Bose–Hubbard model on the body-centred tetragonal lattice at filling 3/4

Each site of the infinite body-centred tetragonal lattice (square layers, each site above the centre of a square) holds any number of bosons, n = b†b. A site has 4 in-plane bonds and 8 interlayer bonds.
H = −Σ_in-plane K_ij − ¼ Σ_interlayer K_ij + Σ u_i, with K_ij = b_i†b_j + h.c. and u = (5/2)n(n − 1).
Bound e, the lowest energy per site at mean density ⟨n⟩ = 3/4.

Bounds and percentage ranges are rounded outwards (lower ends down, upper ends up). Gaps and other percentages come from the printed numbers.

Anderson's bound writes H as a sum of overlapping cluster Hamiltonians h, each at least its lowest level. A chemical potential handles the density: replacing u by v = u + 3.76n shifts e by 2.82. Each h conserves N = Σ n, so small N can be diagonalized (levels at or near the minimum are rounded down, to certified floors). For the tail of large N, h is bounded by a sum of one-site floors, since ±K_ij ≤ n_i + n_j.
An in-plane bond has h = −K₁₂ + (1/6)(v₁ + v₂). On |1, 1⟩, |2, 0⟩ (symmetrized) it is [94/75, −2; −2, 313/150]. For N = 0…2 the lowest levels are 0, −0.3734, −0.373. For whole n the floor is (5/12)n² − 0.79n ≥ 0.46n − 5/6 on each end, so h ≥ 0.46N − 5/3, which is at least −0.2867 from N = 3 on.
An interlayer bond has 1/4 times the h of an in-plane bond.
So e ≥ −2.82 + 2 × (−0.3734) + 4 × (−0.0934) ≥ −3.941.

For the star of bonds around a site, let h be 0.37u + 1.83n at the centre, plus the mean of 0.37u + 1.18n − 2K over its 4 in-plane neighbours, plus the mean of 0.26u + 0.5n − K over its 8 interlayer neighbours. For N = 0…11 the lowest levels are 0, −0.279, −0.481, −0.629, −0.74, −0.821, −0.879, −0.916, −0.9334, −0.9333, −0.915, −0.88, and none is below −0.828 from there to N = 23. For whole n the floor is 0.925n² − 2.095n ≥ 0.26n − 1.43 on the centre, 0.23125n² − 0.43625n ≥ 0.26n − 0.4675 on each of 4 tips and 0.08125n² − 0.14375n ≥ 0.26n − 0.4825 on each of 8 tips, so h ≥ 0.26N − 7.16, which is at least −0.92 from N = 24 on. The stars add up to H with u replaced by u + 3.51n, so e ≥ −2.6325 − 0.9334 ≥ −3.566.

Trial states bound e from above. The best Gutzwiller product of one-site states that was found has probabilities P(0), P(1), … ≈ 0.402, 0.459, 0.125, 0.013, 0.001, <0.001, … with |⟨b⟩| = 0.84. From its unrounded amplitudes, on-site energy 0.836 and hopping −4.271 give e ≤ −3.435. Products of clusters of 2 sites, holding 1/4 of the in-plane bonds, give −3.439. Those of 3 sites, holding 1/3 of the in-plane bonds, give −3.441. Those of 4 sites, holding 1/2 of the in-plane bonds, give −3.444.

In the table, a cluster's bonds first have equal weights within a class, each with its share of its ends. Then each u, n and bond gets its own weight. The chemical potential is optimized for every entry. Sectors up to the listed N are certified one by one, on symmetric states, which hold the lowest level by Perron–Frobenius. A 4-clique is four mutually bonded sites. An asterisk means that the tail's floor is reached, so a higher N could do better. Gaps from the reweighted bounds to −3.444 are relative to T = 4.27, the size of the hopping energy in the cluster product.
clusters | sites | N ≤ | states in the largest sector | e ≥ (equal) | e ≥ (reweighted) | gap | seconds
bonds | 2, 2 | 24 | 13 | −3.940 | −3.940 | 12% | 0.2
triangles | 3 | 6 | 16 | −3.818 | −3.811 | 8.6% | 0.08
4-cliques | 4 | 7 | 20 | −3.756 | −3.756 | 7.3% | 0.04
stars | 13 | 23 | 114670 | −3.748* | −3.565* | 2.8% | 63

For the stars, leaving the weights of n or of u unoptimized gives −3.569 or −3.630. With all weights free, also making equivalent sites agree on every P(n) up to n = 4 gives −3.559. Thus −3.559 ≤ e ≤ −3.444, and the Gutzwiller bound is too high by 0.21% to 3.0% of T.

With the hopping scaled by s, using reweighted 4-cliques:
s | e ≥ | Gutzwiller e ≤ | its largest |⟨b⟩|
1/4 | −0.665 | −0.488 | 0.70
1/2 | −1.629 | −1.371 | 0.80
3/4 | −2.677 | −2.380 | 0.83
5/4 | −4.851 | −4.511 | 0.85
3/2 | −5.954 | −5.601 | 0.85
2 | −8.174 | −7.801 | 0.86
As e is concave in s, the true hopping energy at s = 1 is at least (−8.174 + 3.444)/1 = −4.73 and at most (−3.444 + 0.665)/0.75 < −3.705.